Two-dimensional H₂⁺ at a bond length of 1 in an elliptical cavity: a lower bound from the local energy, built term by term

An electron moves in the xz plane around two fixed nuclei on the z axis: A, of charge 1, at z = −0.5, and B, of charge 1, at z = 0.5. Its distances are a from A and b from B. A hard wall confines it to a + b ≤ 2. E is the ground-state energy. In atomic units, without the constant Coulomb energy between A and B,
  H = −∇²/2 + V, with V = −1/a − 1/b.
A large variational calculation gives E ≈ −2.20993 (computed). The task is to prove a lower bound without a basis set.

The configurations are |a − b| ≤ 1 ≤ a + b ≤ 2. Let c = (a² + b² − 1)/(2ab), the cosine of the angle between the directions to A and B. The lowest state is unique and has no nodes, so it is a function of a and b that is symmetric in a and b. With Δ = ∇²,
  |∇a|² = 1, |∇b|² = 1, ∇a·∇b = c, Δa = 1/a, Δb = 1/b.

The local energy of φ = exp(−S) is
  W = Hφ/φ = V + ΔS/2 − |∇S|²/2.
For any state ψ of this form, integration by parts gives ⟨ψ|H − W|ψ⟩ = ∫|∇ψ − ψ∇φ/φ|²/2 ≥ 0, so E ≥ inf W (Barta's inequality). Here S must be finite inside the region. It may have cusps, but no kink across a line, which would add a delta function to W. W is concave in the coefficients of S, so optimizing them is a convex problem with one constraint for each configuration, and only a few constraints are active. Adding a multiple of f to S changes W at the rate Δf/2 − ∇S·∇f. It can raise the best bound by at most its coefficient times the sum of these rates, weighted by the active constraints' Lagrange multipliers. Limits are for ε → 0⁺. Where W diverges, the constraint is that its leading coefficient is not negative, and the rates are those of that coefficient. The rates use the printed coefficients. Multipliers and optimized values are only computed. The multipliers add up to 1, apart from those where W diverges, and negligible ones are left out. “Proved” means that W ≥ the bound, with its denominators cleared, was verified rigorously for all configurations by Bernstein subdivision. Proved bounds are rounded down, and the gaps and their percentages come from the bounds and E as printed.

Start with S = α(a + b) + β ln(2 − a − b), for which
  W = (α − 2)/(2a) + (α − 2)/(2b) − β/(2a(2 − a − b)) − β/(2b(2 − a − b)) − β/(2 − a − b)² − βc/(2 − a − b)² − (α − β/(2 − a − b))² − c(α − β/(2 − a − b))².
With β = −0.5 and α = 1.5, E ≥ −7.4 is proved, which leaves a gap of 5.2 to the computed E.
At the optimum, the active constraints are:
  (1) a = 1.28, b = 0.28 (on the axis, on the side of B): multiplier 1
  (2) a = 1 + ε, b = ε (at B): εW → α/2 − β/2 − 1, multiplier 16
Constraint (1) lies on a = 1 + b, where
  W = (α − 2)/(2b) + (α − 2)/(2(1 + b)) − β/(2(1 + b)(1 − 2b)) − β/(2b(1 − 2b)) − 2β/(1 − 2b)² − (2α − 2β/(1 − 2b))²/2.

Each new term comes from a scan of simple ones, with constants sized from the variational wave function. Every candidate in turn is added, with all the coefficients roughly optimized, and one is picked by how much of the gap it closes, with a penalty for a long Δf. The other candidates shown are sampled afterwards, favouring those that gain, but leaving out any that beat it or nearly tie. Pairs of the candidates shown are tried too, though some may be skipped. A pair is kept only if it looks clearly better than those tried that include the term picked and have no tiny coefficient. The search also tries dropping a term that it added earlier, or changing any constant in it. These tries are reported only when they are adopted.

Round 1. About 35 candidates are tried for a term γf, including these:
  f = (a − b)⁴, Δf = 4(a − b)³/a − 4(a − b)³/b + 24(1 − c)(a − b)².
  f = (a − b)², Δf = 8 − 2a/b − 2b/a − 4c.
  f = ln(3 + a² + b²), Δf = 28/(3 + a² + b²)².
  f = a²/(2 + a) + b²/(2 + b), Δf = 4/(2 + a) − 5a/(2 + a)² + 2a²/(2 + a)³ + 4/(2 + b) − 5b/(2 + b)² + 2b²/(2 + b)³.
  f = a² + b², Δf = 8.
With all the coefficients optimized again:
  f | rates at (1), (2) | weighted sum | best γ | bound
  (a − b)⁴ | −5.6, −2 | −38 | −0.13 | −3.5
  (a − b)² | −2.8, −1 | −19 | −0.28 | −2.4
  ln(3 + a² + b²) | −2.9, 0 | −2.9 | −2.4 | −2.5
  a²/(2 + a) + b²/(2 + b) | −3.4, 0 | −3.4 | −2.5 | −2.9
  a² + b² | −12, 0 | −12 | −0.60 | −2.8
Keep (a − b)², so that S = α(a + b) + β ln(2 − a − b) + γ(a − b)².
With γ = −0.28, β = −0.9 and α = 0.58, E ≥ −2.42 is proved, which leaves a gap of 0.21.
At the optimum, the active constraints are:
  (1) a = 0.895, b = 0.105 (between A and B, on the side of B): multiplier 0.56
  (2) a = 1.18, b = 0.38 (on the side of B): multiplier 0.44
Constraint (1) lies on a = 0.5 + 0.5ℓ, b = 0.5 − 0.5ℓ for some ℓ, where
  W = 4γ − 8γ²ℓ² + (α − β − 2)/(1 + ℓ) + 2γℓ/(1 + ℓ) + (α − β − 2)/(1 − ℓ) − 2γℓ/(1 − ℓ).

Round 2. About 30 candidates are tried for a term δf, including these:
  f = 1/(a² + b²), Δf = −8(1 − a² − b²)/(a² + b²)³.
  f = (a − b)⁴.
  f = b/(2 + a) + a/(2 + b), Δf = 1/(b(2 + a)) − b/(a(2 + a)²) − 2c/(2 + a)² + 2b/(2 + a)³ + 1/(a(2 + b)) − a/(b(2 + b)²) − 2c/(2 + b)² + 2a/(2 + b)³.
  f = ln(1 + (a − b)²), Δf = 2(1 − 3a² + 6ab − 3b²)/(ab(1 + a² − 2ab + b²)²).
  f = ln(a + b), Δf = 1/(ab(a + b)²).
  f = (a − b)²/(1 + (a − b)²), Δf = 2(1 − 5a² + 10ab − 5b² + 2a⁴ − 8a³b + 12a²b² − 8ab³ + 2b⁴)/(ab(1 + a² − 2ab + b²)³).
With all the coefficients optimized again:
  f | rates at (1), (2) | weighted sum | best δ | bound
  1/(a² + b²) | −3.5, 6.0 | 0.68 | 0.020 | −2.401
  (a − b)⁴ | 10, 2.0 | 6.5 | 0.020 | −2.298
  b/(2 + a) + a/(2 + b) | 1.7, −1.8 | 0.16 | 1.0 | −2.329
  ln(1 + (a − b)²) | −1.8, −0.41 | −1.2 | −0.088 | −2.312
  ln(a + b) | 5.3, −4.9 | 0.81 | 0.12 | −2.351
  (a − b)²/(1 + (a − b)²) | −2.3, −0.48 | −1.5 | −0.062 | −2.328
Keep (a − b)⁴, so that S = α(a + b) + β ln(2 − a − b) + γ(a − b)² + δ(a − b)⁴.
With δ = 0.02, γ = −0.3054, β = −0.9 and α = 0.5692, E ≥ −2.298 is proved, which leaves a gap of 0.088.
At the optimum, the active constraints are:
  (1) a = 0.78, b = 0.22 (between A and B, on the side of B): multiplier 0.64
  (2) a = 1.28, b = 0.28 (on the axis, on the side of B): multiplier 0.26
  (3) a = 1.05, b = 0.5 (on the side of B): multiplier 0.1
  (4) a = 1 + ε, b = ε (at B): εW → α/2 − β/2 − γ − 2δ − 1, multiplier 1.7

Round 3. About 30 candidates are tried for a term ηf, including these:
  f = (a + b)³, Δf = 3a²/b + 21a + 3b²/a + 21b + 12ac + 12bc.
  f = ab/(3 + a + b), Δf = a/(b(3 + a + b)) + b/(a(3 + a + b)) + 2c/(3 + a + b) − a(3 + 2c)/(3 + a + b)² − b(3 + 2c)/(3 + a + b)² + 4ab(1 + c)/(3 + a + b)³.
  f = (a − b)²/(0.5 + (a − b)²), Δf = 4(1 + 2a − 2b − 2a² + 4ab − 2b²)(1 − 2a + 2b − 2a² + 4ab − 2b²)/(ab(1 + 2a² − 4ab + 2b²)³).
  f = ln(0.2 + a²) + ln(0.2 + b²), Δf = 4/(0.2 + a²) − 4a²/(0.2 + a²)² + 4/(0.2 + b²) − 4b²/(0.2 + b²)².
  f = ln(a + b).
  f = (a − b)²/(1 + (a − b)²).
  f = 1/(a + b), Δf = −1/(a(a + b)²) − 1/(b(a + b)²) + 4(1 + c)/(a + b)³.
With all the coefficients optimized again:
  f | rates at (1), (2), (3), (4) | weighted sum | best η | bound
  (a + b)³ | 8.7, −42, −26, 1.5 | −5.4 | −0.017 | −2.219
  ab/(3 + a + b) | 0.105, −1.04, −0.787, 0.125 | −0.069 | −1.4 | −2.271
  (a − b)²/(0.5 + (a − b)²) | −1.9, −0.62, −0.61, −0.22 | −1.8 | −0.0033 | −2.293
  ln(0.2 + a²) + ln(0.2 + b²) | 7.20, −12.5, −11.1, 0 | 0.25 | no gain (meaning under about 1% of what is left to gain)
  ln(a + b) | 2.9, −6.1, −4.0, 0.5 | 0.72 | 0.11 | −2.248
  (a − b)²/(1 + (a − b)²) | −0.10, −0.70, −0.0061, −0.25 | −0.67 | −0.011 | −2.291
  1/(a + b) | −2.9, 4.5, 3.0, −0.5 | −1.2 | −0.056 | −2.254
Keep (a + b)³, so that S = α(a + b) + β ln(2 − a − b) + γ(a − b)² + δ(a − b)⁴ + η(a + b)³.
With η = −0.0166, δ = 0.018, γ = −0.2931, β = −0.9985 and α = 0.5379, E ≥ −2.22 is proved, which leaves a gap of 0.010.
At the optimum, the active constraints are:
  (1) a = 0.83, b = 0.27 (on the side of B): multiplier 0.79
  (2) a = 1.05, b = 0.05 (on the axis, on the side of B): multiplier 0.12
  (3) a = 1.15, b = 0.59 (on the side of B): multiplier 0.09

Round 4. About 25 candidates are tried for a term ζf, including these:
  f = ln(0.5 + (a − b)²), Δf = 4(1 + 2a − 2b)(1 − 2a + 2b)/(ab(1 + 2a² − 4ab + 2b²)²).
  f = ln(a² + b²), Δf = 4/(a² + b²)².
  f = 1/(a² + b²).
  f = ln(0.2 + a²) + ln(0.2 + b²).
Two more from the sample are left out, because their weighted sums of rates are unreliable.
With all the coefficients optimized again:
  f | rates at (1), (2), (3) | weighted sum | best ζ | bound
  ln(0.5 + (a − b)²) | 0.47, −13, 0.16 | −1.2 | −0.0055 | −2.2146
  ln(a² + b²) | 2.01, −4.68, −12.3 | −0.081 | no gain
  1/(a² + b²) | −0.27, 6.0, 8.4 | 1.3 | 0.0012 | −2.2186
  ln(0.2 + a²) + ln(0.2 + b²) | 3.0, 3.3, −22 | 0.79 | no gain
Keep ln(0.5 + (a − b)²), so that S = α(a + b) + β ln(2 − a − b) + γ(a − b)² + δ(a − b)⁴ + η(a + b)³ + ζ ln(0.5 + (a − b)²).
With ζ = −0.0056, η = −0.0165, δ = 0.01564, γ = −0.285, β = −0.9984 and α = 0.5371, E ≥ −2.2147 is proved, which leaves a gap of 0.0048.

In all, S = 0.5371(a + b) − 0.9984 ln(2 − a − b) − 0.285(a − b)² + 0.01564(a − b)⁴ − 0.0165(a + b)³ − 0.0056 ln(0.5 + (a − b)²)
gives E ≥ −2.2147. The gap is 0.092% of the first one. Optimized, all the terms give −2.2146, and leaving out one that was added earlier would give:
  without (a − b)²: −2.43
  without (a − b)⁴: −2.248
  without (a + b)³: −2.292